Enclosing the natural occupation numbers of phosphinine

Phosphinine, C₅H₅P, is the planar ring P–CH–CH–CH–CH–CH, numbered 1 to 6 in that order. The ring atoms lie on a circle in the yz plane, with z pointing from its centre to P1 and numbers increasing from +z towards +y, and outside bonds are radial. Its bonds, and their symmetric copies, are P1–C2 = 1.74, C2–C3 = 1.40, C3–C4 = 1.40 and C–H = 1.09 Å. Ĥ is the Coulomb Hamiltonian of 6 π electrons (44 more are frozen) in 6 orbitals: π₁² π₂² π₃² of Hartree–Fock (RHF) in cc-pVDZ, and the 3 virtual π combinations closest to the STO-3G space. Its rounded integrals define a finite-basis problem, not the continuum one. Energies are in mEh, with totals counted from E(RHF) = −532.973 Eh. The Fock levels are π₁ −491 (23% on C4), π₂ −358 (27% each on C2 and C6), π₃ −318 (39% on P1), π₄ 169 (44% on P1), π₅ 222 (27% each on C3 and C5) and π₆ 414 (26% on C4). Percentages are uncertified weights of orbitals on atoms and, below, of vectors in excitations i → a of the RHF determinant (only the largest are listed).

ψ is the lowest of 95 ¹A₁ states (in C₂v), and n₁ ≥ … ≥ n₆ are the eigenvalues of its spin-summed one-electron density matrix. Given sharp floors L under its energy and β under the next level, bound them from the energies E and occupations of trial states φ: configuration interaction truncated by excitation rank. Bounds are rounded outwards. Widths are taken from the printed bounds; other table entries, intermediate steps and diagnostics use unrounded values.

As an exception, sums of occupations come from their rounded bounds. The margin (±) from Weyl's inequality is rounded up.

The second ¹A₁ level (42% π₃ → π₄), rounded down, is β = 261. A verified Cholesky factorization of Ĥ − β plus a rank-one term proves that only ψ lies below it (this step needs the whole matrix, and is not timed below). A converged Temple bound gives L ≈ −63.417. By Eckart, the angle between φ and ψ has sin²θ ≤ (E − L)/(β − L). Half of any orbital's occupation is a probability, sin²α, and no measurement separates two states by more than their angle, so α moves by at most θ. By min–max this holds for each n_k.

CISD lies 3.8697 above L, so θ ≤ arcsin √(3.8697/324.417) ≈ 0.1095. Its n₄ = 0.0706 has α = 0.1890, so ψ's lies between 2 sin²(0.1890 − θ) and 2 sin²(0.1890 + θ), in [0.012, 0.173]. Its n₃ = 1.9310 has α = 1.3839, so ψ's lies between 2 sin²(1.3839 − θ) and 2 sin²(1.3839 + θ), in [1.829, 1.989]. Weyl's inequality with the trace distance gives only n₄ = 0.0706 ± 0.219, which does not even prove it positive. The last column divides by the uncertified true n₄ = 0.0852.
φ | dimension | ms to find φ | E − L | θ ≤ | true θ (uncertified) | n₃ of φ | of ψ | n₄ of φ | of ψ | width/n₄
RHF | 1 | <0.1 | 63.4 | 0.458 | 0.31 | 2 | [1.609, 2] | 0 | [0, 0.391] | 4.6
CISD | 31 | 0.4 | 3.87 | 0.110 | 0.060 | 1.9310 | [1.829, 1.989] | 0.0706 | [0.012, 0.173] | 1.9
CISDT | 64 | 0.8 | 3.03 | 0.0968 | 0.051 | 1.9280 | [1.839, 1.983] | 0.0735 | [0.018, 0.164] | 1.7
CISDTQ | 89 | 1 | 0.0321 | 0.00995 | 0.0038 | 1.9167 | [1.908, 1.925] | 0.0850 | [0.077, 0.094] | 0.20
CISDTQ5 | 94 | 1 | 0.0312 | 0.00981 | 0.0037 | 1.9167 | [1.908, 1.925] | 0.0850 | [0.077, 0.094] | 0.20

With CISDTQ5's θ ≤ 0.00981:
occupation | φ's natural orbital | in φ | α | in ψ
n₁ | 100% π₁ | 1.9639 | 1.4360 | [1.958, 1.969]
n₂ | 100% π₂ | 1.9252 | 1.3762 | [1.917, 1.933]
n₃ | 100% π₃ | 1.9167 | 1.3653 | [1.908, 1.925]
n₄ | 99% π₄ | 0.0850 | 0.2076 | [0.077, 0.094]
n₅ | 100% π₅ | 0.0755 | 0.1956 | [0.068, 0.084]
n₆ | 99% π₆ | 0.0337 | 0.1301 | [0.028, 0.039]

The weak occupations, from n₄ on, add up to [0.173, 0.217], while 6 less the others gives [0.173, 0.217]. Between 0.02 and 1.98, a common rule for choosing active orbitals, lie n₁ to n₆, and provably no others. Lowering L by 0.1 would widen n₄ to [0.069, 0.102], by 1 to [0.045, 0.137] and by 10 to [0.002, 0.278].